Be³⁺ in a spherical cavity with a screening cloud: local-energy bounds

In atomic units, H = −½∇² − 4/r + 18 − 96r² acts in the 3D continuum region r < 0.25, with ψ = 0 at r = 0.25. The terms after the first two are the potential of a uniform cloud of charge −3 that fills the ball. Bound E, the second level with ℓ = 0, from both sides. Levels are counted within that sector.

Bounds, including intermediate ones, are rounded outwards (lower ones down, upper ones up). Gaps and shortfalls come from the printed numbers.

The terms 18 − 96r² are at least 12. Removing the wall at r = 0.25 lowers every level, to the Coulomb level n = 2, so E ≥ −4²/(2·2²) + 12 = 10.00. A share 0.16 of the kinetic energy holds −4/r above its level n = 1, −8/0.16. The other 0.84 sees the empty cavity, whose second level exceeds 315.8, so E ≥ 0.84·315.8 − 8/0.16 + 12 ≥ 227.2. The tangent 4/r ≤ (3/32)/r² + 128/3 turns the empty cavity's Bessel order 1/2 into 1/4. That function's second positive zero exceeds 5.906, so E ≥ 5.906²/0.125 − 128/3 + 12 ≥ 248.3.

Put r = 0.25x and write the radial function as f(x). On 0 < x < 1,
  Hf = [−8x f″ − 16f′ − (16 − 18x + 6x³)f]/x.
The boundary condition is f(1) = 0. Any such f with one simple node and a bounded local energy e = Hf/f is the second eigenfunction of H − e, with eigenvalue 0, so E lies between the extremes of e. The node is put at x = 10/21. For e to stay finite, f needs f′(0) = −f(0) (the cusp), f″(1) = −2f′(1) and f″(10/21) = −(21/5)f′(10/21).

The simplest choice is f = 1185000 − 1185000x − 8559800x² + 16101215x³ − 8675667x⁴ + 1134252x⁵ = (1 − x)(10 − 21x)(118500 + 248850x − 333395x² + 54012x³). Then e = (45116040 − 3149260x − 7576302x² − 520884x³ + 2000370x⁴ − 324072x⁵)/(118500 + 248850x − 333395x² + 54012x³), which is least near x = 0.49 and greatest at x = 1, so 250 ≤ E ≤ 405.

Degree 6 allows:
  f = (1 − x)(10 − 21x)(500 + 1050x − 895x² − 852x³ + 560x⁴) = 5000 − 5000x − 31000x² + 41275x³ + 13217x⁴ − 35252x⁵ + 11760x⁶,
  f′ = −5000 − 62000x + 123825x² + 52868x³ − 176260x⁴ + 70560x⁵,
  f″ = −62000 + 247650x + 158604x² − 705040x³ + 352800x⁴,
  x·Hf = 1658000x − 3556400x² − 3363120x³ + 9021958x⁴ − 2963422x⁵ − 1070346x⁶ + 132378x⁷ + 211512x⁸ − 70560x⁹,
  e = (165800 + 158340x − 193638x² − 30596x³ + 15450x⁴ + 5112x⁵ − 3360x⁶)/(500 + 1050x − 895x² − 852x³ + 560x⁴).
Expand both polynomials in x^j(1 − x)^(6 − j):
j | numerator | denominator | ratio
0 | 165800 | 500 | 331.6
1 | 1153140 | 4050 | 284.7
2 | 3085062 | 11855 | 260.2
3 | 4094252 | 16068 | 254.8
4 | 2832234 | 10634 | 266.3
5 | 956172 | 3234 | 295.7
6 | 117108 | 363 | 322.6
The denominators are positive, so f has no other zero and e is a weighted mean of the ratios. Rows 3 and 0 prove 254.8 ≤ E ≤ 331.6.

Degree 8 does better:
  f = (1 − x)(10 − 21x)(4200 + 8820x − 3282x² − 13395x³ + 18x⁴ + 10927x⁵ − 4263x⁶) = 42000 − 42000x − 218040x² + 153012x³ + 346503x⁴ − 172583x⁵ − 380989x⁶ + 361620x⁷ − 89523x⁸,
  f′ = −42000 − 436080x + 459036x² + 1386012x³ − 862915x⁴ − 2285934x⁵ + 2531340x⁶ − 716184x⁷,
  f″ = −436080 + 918072x + 4158036x² − 3451660x³ − 11429670x⁴ + 15188040x⁵ − 5013288x⁶,
  x·Hf = 11893920x − 11956512x² − 62065392x³ + 38882088x⁴ + 138318926x⁵ − 159934502x⁶ + 36842508x⁷ + 8977026x⁸ + 674520x⁹ − 2169720x¹⁰ + 537138x¹¹,
  e = (1189392 + 2491464x − 980724x² − 4384110x³ + 2300672x⁴ + 345264x⁵ − 76842x⁶ − 65562x⁷ + 25578x⁸)/(4200 + 8820x − 3282x² − 13395x³ + 18x⁴ + 10927x⁵ − 4263x⁶).
Expand both polynomials in x^j(1 − x)^(8 − j):
j | numerator | denominator | ratio
0 | 1189392 | 4200 | 283.19
1 | 12006600 | 42420 | 283.04
2 | 49762500 | 176058 | 282.65
3 | 108658242 | 387333 | 280.53
4 | 136127942 | 486513 | 279.80
5 | 99899564 | 355309 | 281.16
6 | 41834742 | 148266 | 282.16
7 | 9169724 | 33000 | 277.87
8 | 845132 | 3025 | 279.38
Rows 7 and 0 prove 277.87 ≤ E ≤ 283.19. Subdivision sharpens that to 279.10 ≤ E ≤ 283.19, with e least near x = 0.96.

The next level in the sector is Δ ≈ 389 higher. Polynomials that share a numerical solution's node, near x = 0.4769, are fitted to flatten e about its energy. Checked exactly, they give:
degree | lower | upper | gap/Δ | seconds
7 | 276.5 | 284.8 | 0.021 | 0.01
9 | 281.01 | 281.31 | 7.7e-4 | 0.02
11 | 281.1710 | 281.1758 | 1.2e-5 | 0.02
13 | 281.173497 | 281.173554 | 1.5e-7 | 0.04

At E ≈ 281.2 the eigenfunction's series begins 1 − x − 5.15x² + 3.6x³ + 8.07x⁴ − 4.46x⁵, and f/42000 begins 1 − x − 5.19x² + 3.64x³ + 8.25x⁴ − 4.11x⁵. The printed f of degree 8 has ⟨r⟩ ≈ 0.1258, against 0.1257 for the eigenfunction (both uncertified). Its bounds are 0.011 Δ apart, while its mean energy is only 2.4e-7 Δ below E (from unrounded values). With the node held at 10/21, the fit of degree 13 gives only 280.1 ≤ E ≤ 282.4, a gap of 0.0059 Δ. The comparison bounds fall short of the best upper bound by 0.70 Δ (free atom), 0.14 Δ (shared kinetic energy) and 0.085 Δ (inverse-square tangent).

Local-energy bounds on the same level with ∂ψ/∂r = −σψ at r = 0.25:
σ | lower | upper
0 | 130.49 | 130.50
4 | 147.34 | 147.35
40 | 230.46 | 230.47
∞ (ψ = 0) | 281.17 | 281.18